Ising model on the simple cubic lattice, with J₁, J₂, J₄, J₅, J₆ and h

The infinite simple cubic lattice consists of the integer points (x, y, z), with metric R² = x² + y² + z². Each site has a spin σ = ±1, and H = Σ J σᵢσⱼ − Σ h σᵢ, counting each pair once, with couplings labelled by symmetry class.

class | R² | example | pairs per site
1 | 1 | (0,0,0) to (1,0,0) | 3
2 | 2 | (0,0,0) to (1,1,0) | 6
4 | 4 | (0,0,0) to (2,0,0) | 3
5 | 5 | (0,0,0) to (2,1,0) | 12
6 | 6 | (0,0,0) to (2,1,1) | 12

Bound the ground-state energy per site, E₀, for (J₁, J₂, J₄, J₅, J₆, h) = (6, 3, −1, 1, 1, 42), (−10, −11, 10, 2, 2, 6), (5, 2, 1, 1, 1, 35) and (5, 2, 1, 1, −1, 63).

With spatial averages M = ⟨σ⟩ and C = ⟨σᵢσⱼ⟩, the energy per site is E = 3J₁C₁ + 6J₂C₂ + 3J₄C₄ + 12J₅C₅ + 12J₆C₆ − hM. An inequality that holds in every state of a small cluster can be averaged over all the cluster's symmetry images. That makes it a linear constraint on these moments in any configuration, periodic or not. Below, a, b, c, … are the values on a cluster's sites, in order, and brackets give the classes of their pairs. Each step adds a constraint that the last optimum violates, and minimizes E again. The steps were picked from a wider search, with the final certificate known.

For (6, 3, −1, 1, 1, 42), E = −42M + 18C₁ + 18C₂ − 3C₄ + 12C₅ + 12C₆. Term by term, E ≥ −105 at the moments (M, C₁, C₂, C₄, C₅, C₆) = (1, −1, −1, 1, −1, −1).
On the pair a (0,0,0), b (1,1,0) [in class 2], L₁ = ⟨(1−a)(1−b)⟩ = 1 − 2M + C₂ ≥ 0. It was −2 at the last optimum; now linear programming gives E ≥ −69 at (1, −1, 1, 1, −1, −1).
On (0,0,0), (2,1,1) [in class 6], L₂ = ⟨(1−a)(1−b)⟩ = 1 − 2M + C₆ ≥ 0. It was −2; now E ≥ −63 at (0, −1, −1, 1, −1, −1).
On the right triangle a (0,0,0), b (1,0,0), c (0,1,0) [ab, ac in class 1; bc in 2], ⟨(a+b+c)²⟩ = 3 + 4C₁ + 2C₂ ≥ 1, as the sum is odd, so L₃ = 1 + 2C₁ + C₂ ≥ 0. It was −2; now E ≥ −45 at (1, −1, 1, 1, −1, 1).
On (0,0,0), (2,1,0) [in class 5], L₄ = ⟨(1−a)(1−b)⟩ = 1 − 2M + C₅ ≥ 0. It was −2, but (0, 0, −1, 1, −1, −1) still reaches −45.
On (1,2,0), (0,0,1), (2,1,2) [all pairs in class 6], (a+b+c)² ≥ 1 gives L₅ = 1 + 3C₆ ≥ 0. It was −2; now E ≥ −37 at (1/3, −1/3, −1/3, 1, −1/3, −1/3).
On a (−1,−1,0), b (0,0,0), c (1,0,0), d (0,1,0) [bc, bd in 1; ab, cd in 2; ac, ad in 5], ⟨(a+b+c+d−1)²⟩ = 5 − 8M + 4C₁ + 4C₂ + 4C₅ ≥ 1, so L₆ = 1 − 2M + C₁ + C₂ + C₅ ≥ 0. It was −2/3; now E ≥ −29 at (1/3, −1/3, −1/3, 1, 1/3, −1/3).
On (0,0,0), (2,0,0), (0,1,0) [ac in 1; ab in 4; bc in 5], (a−b+c)² ≥ 1 gives L₇ = 1 + C₁ − C₄ − C₅ ≥ 0. It was −2/3; now E ≥ −27 at (1/3, −1/3, −1/3, 1/3, 1/3, −1/3).
On the regular tetrahedron a (0,0,0), b (1,1,0), c (1,0,1), d (0,1,1) [all pairs in class 2], ⟨(a+b+c+d−1)²⟩ = 5 − 8M + 12C₂ ≥ 1, so L₈ = 1 − 2M + 3C₂ ≥ 0. It was −2/3; now E ≥ −79/3 at (1/3, −4/9, −1/9, 1/3, 2/9, −1/3).
On the rectangle a (0,0,0), b (2,1,0), c (0,0,1), d (2,1,1) [ac, bd in 1; ab, cd in 5; ad, bc in 6], ⟨(a+b+c+d−1)²⟩ = 5 − 8M + 4C₁ + 4C₅ + 4C₆ ≥ 1, so L₉ = 1 − 2M + C₁ + C₅ + C₆ ≥ 0. It was −2/9; now E ≥ −24 at (1/2, −1/2, 0, 0, 1/2, 0).
The certificate is E + 24 = (3/2)L₂ + (9/2)L₆ + 3L₇ + (9/2)L₈ + (21/2)L₉, in which no term is negative. From above, a search of periodic cells suggests σ = −1 only at (0,0,0), with periods (1,1,1), (1,−1,1), (−1,1,1) (4-site cell). Per cell 6 of 12, 12 of 24, 0 of 12, 24 of 48 and 24 of 48 pairs are antiparallel, and the moments are (1/2, 0, 0, 1, 0, 0), so E₀ = −24.
Relative to the ordering energy (a uniformly random configuration’s energy minus this one’s), 24, the gap went 338%, 188%, 163%, 88%, 88%, 54%, 21%, 13%, 9.7%, 0, and dropping one constraint reopens it to 6.3% (L₆), 13% (L₇), 13% (L₈) or 9.7% (L₉). Dropping just L₂ costs nothing. The simpler choice of σ = −1 only where y + z ≡ 0 mod 2 (2-site cell) has moments (0, −1/3, −1/3, 1, −1/3, −1/3), so the certificate's nonzero term is L₂ = 2/3, and it lies (3/2)·(2/3) = 1 above the lower bound.

For (−10, −11, 10, 2, 2, 6), E = −6M − 30C₁ − 66C₂ + 30C₄ + 24C₅ + 24C₆. With L₁ to L₉, E ≥ −158 at (0, 1, 1, −1, −1, −1/3).
On (0,0,0), (2,0,0), (1,1,0) [ac, bc in 2; ab in 4], (a+b−c)² ≥ 1 gives L₁₀ = 1 − 2C₂ + C₄ ≥ 0. It was −2; now E ≥ −98 at (0, 1, 1, 1, −1, −1/3).
On (0,0,0), (1,0,0), (2,1,0) [ab in 1; bc in 2; ac in 5], (a−b+c)² ≥ 1 gives L₁₁ = 1 − C₁ − C₂ + C₅ ≥ 0. It was −2; now E ≥ −70 at (1/3, 1, 0, −1, 0, −1/3).
On (0,0,0), (1,0,0), (2,0,0) [ab, bc in 1; ac in 4], (a−b+c)² ≥ 1 gives L₁₂ = 1 − 2C₁ + C₄ ≥ 0. It was −2; now E ≥ −61 at (−1/6, 0, 0, −1, −1, −1/3).
On (0,0,0), (1,2,0), (2,0,1) [ab, ac in 5; bc in 6], (a+b+c)² ≥ 1 gives L₁₃ = 1 + 2C₅ + C₆ ≥ 0. It was −4/3; now E ≥ −60 at (1/3, 1/3, 1/3, −1/3, −1/3, −1/3).
On a (0,−1,0), b (1,0,0), c (2,0,0), d (0,1,0) [bc in 1; ab, bd in 2; ad in 4; ac, cd in 5], ⟨(a−b+c+d−1)²⟩ = 5 − 4M − 2C₁ − 4C₂ + 2C₄ + 4C₅ ≥ 1, so L₁₄ = 2 − 2M − C₁ − 2C₂ + C₄ + 2C₅ ≥ 0. It was −2/3; now E ≥ −58 at (0, 1/3, 1/3, −1/3, −1/3, −1/3).
On a (2,0,−1), b (0,−1,0), c (1,0,0), d (0,1,0), e (2,0,1) [ac, bc, cd, ce in 2; ae, bd in 4; ab, ad, be, de in 6], ⟨(a+b−c+d+e)²⟩ = 5 − 8C₂ + 4C₄ + 8C₆ ≥ 1, so L₁₅ = 1 − 2C₂ + C₄ + 2C₆ ≥ 0. It was −2/3; now E ≥ −201/4 at (−1/8, 1/4, 1/4, −1/2, −1/2, 0).
On (0,0,0), (2,0,0), (1,2,0) [ab in 4; ac, bc in 5], (a+b+c)² ≥ 1 gives L₁₆ = 1 + C₄ + 2C₅ ≥ 0. It was −1/2; now E ≥ −50 at (0, 1/3, 1/3, −1/3, −1/3, 0).
The certificate is E + 50 = (19/2)L₁₀ + 17L₁₁ + 5L₁₂ + 3L₁₄ + 12L₁₅ + (1/2)L₁₆. Take σ = −1 only where x + y − z ≡ 0, 1, 2 mod 6 (6-site cell). Per cell 6 of 18, 12 of 36, 12 of 18, 48 of 72 and 36 of 72 pairs are antiparallel, which matches the optimum, so E₀ = −50.
Relative to the ordering energy, 50, the gap went 216%, 96%, 40%, 22%, 20%, 16%, 0.50%, 0, and dropping one constraint reopens it to 38% (L₁₀), 50% (L₁₁), 20% (L₁₂), 4.0% (L₁₄), 16% (L₁₅) or 0.50% (L₁₆). For general couplings the multipliers are (2J₁ − 8J₂ + 4J₄ − 8J₅ − 24J₆ − h)/4 on L₁₀, (8J₅ − 2J₁ − 4J₂ − 4J₄ − h)/2 on L₁₁, J₂ + J₄ − J₁ − 2J₅ on L₁₂, h/2 on L₁₄, 6J₆ on L₁₅ and (2J₁ + 4J₂ + 4J₄ + 16J₅ − h)/4 on L₁₆. Varying h alone, the proof holds for 0 ≤ h ≤ 8.

For (5, 2, 1, 1, 1, 35), E = −35M + 15C₁ + 12C₂ + 3C₄ + 12C₅ + 12C₆. With L₁ to L₁₆, E ≥ −22 at (1/2, −1/2, 0, −1, 1/2, 0).
On the square a (0,0,0), b (1,0,0), c (0,1,0), d (1,1,0) [ab, ac, bd, cd in 1; ad, bc in 2], ⟨(a+b+c+d−1)²⟩ = 5 − 8M + 8C₁ + 4C₂ ≥ 1, so L₁₇ = 1 − 2M + 2C₁ + C₂ ≥ 0. It was −1; now E ≥ −41/2 at (1/2, 0, 0, −1, 0, 0).
On the centred octahedron a (0,0,−1), b (0,−1,0), c (−1,0,0), d (0,0,0), e (1,0,0), f (0,1,0), g (0,0,1) [ad, bd, cd, de, df, dg in 1; ab, ac, ae, af, bc, be, bg, cf, cg, ef, eg, fg in 2; ag, bf, ce in 4], ⟨(a+b+c+d+e+f+g−2)²⟩ = 11 − 28M + 12C₁ + 24C₂ + 6C₄ ≥ 1, so L₁₈ = 5 − 14M + 6C₁ + 12C₂ + 3C₄ ≥ 0. It was −5; now E ≥ −17 at (1/3, 1/3, −1/9, −1/3, −1/3, −1/3).
On the tetrahedron a (−1,−1,−1), b (1,0,0), c (0,1,0), d (0,0,1) [bc, bd, cd in 2; ab, ac, ad in 6], ⟨(a+b+c+d−1)²⟩ = 5 − 8M + 6C₂ + 6C₆ ≥ 1, so L₁₉ = 2 − 4M + 3C₂ + 3C₆ ≥ 0. It was −2/3; now E ≥ −515/31 at (9/31, 5/31, −11/93, −5/31, −13/31, −5/31).
On the tetrahedron a (0,0,0), b (1,2,0), c (2,0,1), d (0,1,2) [ab, ac, ad in 5; bc, bd, cd in 6], ⟨(a+b+c+d−1)²⟩ = 5 − 8M + 6C₅ + 6C₆ ≥ 1, so L₂₀ = 2 − 4M + 3C₅ + 3C₆ ≥ 0. It was −28/31; now E ≥ −16 at (0, −1/3, −1/3, 1/3, −1/3, −1/3).
On a (−1,0,0), b (0,0,0), c (1,0,0), d (0,2,0), e (−1,0,1), f (0,0,1), g (1,0,1), k (0,2,1), add these lines, whose means follow the arrows:
  −(a + b + c + d + e + f + g + k) → −8M
  ab + ae + bc + bf + cg + dk + ef + fg → 8C₁
  af + be + bg + cf → 4C₂
  ac + bd + eg + fk → 4C₄
  ad + ag + bk + cd + ce + df + ek + gk → 8C₅
  ak + ck + de + dg → 4C₆
Over 2⁸ states the least sum is −4, so L₂₁ = 1 − 2M + 2C₁ + C₂ + C₄ + 2C₅ + C₆ ≥ 0. It was −2/3; now E ≥ −63/4 at (1/4, −1/6, −1/6, 1/2, −1/6, −1/6).
The certificate is E + 63/4 = (15/2)L₉ + (3/4)L₁₇ + (7/8)L₁₈ + (1/8)L₁₉ + (5/4)L₂₀ + (3/8)L₂₁. Take σ = −1 only at (0,0,0), (0,1,0), (1,0,1), (0,1,2), (1,0,3), (1,1,3), with periods (2,2,0), (2,0,2), (0,2,2) (16-site cell). Per cell 28 of 48, 56 of 96, 12 of 48, 112 of 192 and 112 of 192 pairs are antiparallel, which matches the optimum, so E₀ = −63/4.
Relative to the ordering energy, 63/4, the gap went 40%, 30%, 7.9%, 5.5%, 1.6%, 0, and dropping one constraint reopens it to 4.8% (L₉), 11% (L₁₈), 0.32% (L₁₉), 2.4% (L₂₀) or 1.6% (L₂₁). Dropping just L₁₇ costs nothing. As C₂ = −1/6 − 3L₉ + (3/2)L₁₇ − (1/12)L₁₈ + (1/12)L₁₉ + (5/6)L₂₀ + (1/4)L₂₁, any configuration within ε of E₀ has −1/6 − (2/5)ε ≤ C₂ ≤ −1/6 + 2ε.

For (5, 2, 1, 1, −1, 63), E = −63M + 15C₁ + 12C₂ + 3C₄ + 12C₅ − 12C₆. With L₁ to L₂₁, E ≥ −95/2 at (5/6, 0, 2/3, 1/3, 2/3, 1).
On (0,0,0), (1,0,0) [in class 1], L₂₂ = ⟨(1−a)(1−b)⟩ = 1 − 2M + C₁ ≥ 0. It was −2/3; now E ≥ −723/17 at (11/17, 5/17, 5/17, −7/17, 5/17, 1).
On the sites of L₁₉, ⟨(b+c+d−a−1)²⟩ = 5 − 4M + 6C₂ − 6C₆ ≥ 1, so L₂₃ = 2 − 2M + 3C₂ − 3C₆ ≥ 0. It was −24/17; now E ≥ −627/17 at (11/17, 5/17, 5/17, −7/17, 5/17, 9/17).
On (0,0,0), (2,0,0) [in class 4], L₂₄ = ⟨(1−a)(1−b)⟩ = 1 − 2M + C₄ ≥ 0. It was −12/17; now E ≥ −507/14 at (5/14, −2/7, 5/14, −2/7, −2/7, 11/14).
On a (1,−1,−1), b (0,0,−1), c (2,0,−1), d (1,1,−1), e (0,−1,0), f (2,−1,0), g (−1,0,0), k (3,0,0), l (0,1,0), m (2,1,0), o (1,2,0), p (1,−1,1), r (0,0,1), s (2,0,1), t (1,1,1), u (1,0,2), add:
  be + bg + cf + ck + dl + dm + do + eg + fk + gl + gr + km + ks + lo + mo + ot + pr + ps + pu + ru + su + tu − (bd + cd + ep + fp + lr + ms) → 16C₂
  2(dt + lm + pt + rs) + ad + ap + bc + br + cs + ef + el + fm → 16C₄
  −(ag + ak + al + am + ar + as + bm + bo + bp + cl + co + cp + de + df + dg + dk + es + eu + fr + fu + gp + gt + kp + kt + lu + mu + or + os) − 2(bt + ct + dr + ds + et + ft + lp + ls + mp + mr) → −48C₆
Over 2¹⁶ states the least sum is −16, so L₂₅ = 1 + C₂ + C₄ − 3C₆ ≥ 0. It was −9/7; now E ≥ −246/7 at (4/7, 1/7, 1/7, 1/7, 1/7, 3/7).
On a cluster of 11 sites, optimized weights (not listed), checked on all 2¹¹ states, give L₂₆ = 53 − 106M + 30C₁ + 36C₂ + 3C₄ + 6C₅ − 18C₆ ≥ 0. It was −32/7; now E ≥ −34 at (4/5, 3/5, 3/5, 3/5, 3/5, 11/15).
The certificate is E + 34 = (21/2)L₄ + (15/2)L₂₂ + (1/4)L₂₃ + (9/4)L₂₅ + (1/4)L₂₆. Take σ = −1 only where x + 3y − z ≡ 0 mod 6 (6-site cell). Per cell 6 of 18, 10 of 36, 4 of 18, 24 of 72 and 12 of 72 pairs are antiparallel, and the moments are (2/3, 1/3, 4/9, 5/9, 1/3, 2/3), so E₀ = −34.
Relative to the ordering energy, 34, the gap went 40%, 25%, 8.5%, 6.5%, 3.4%, 0, and dropping one constraint reopens it to 16% (L₄), 9.3% (L₂₂), 0.31% (L₂₃), 6.5% (L₂₅) or 3.4% (L₂₆). The simpler choice of σ = +1 everywhere has moments (1, 1, 1, 1, 1, 1), so the certificate's nonzero term is L₂₆ = 4, and it lies (1/4)·4 = 1 above the lower bound.

The searches whose results were kept took 4 s.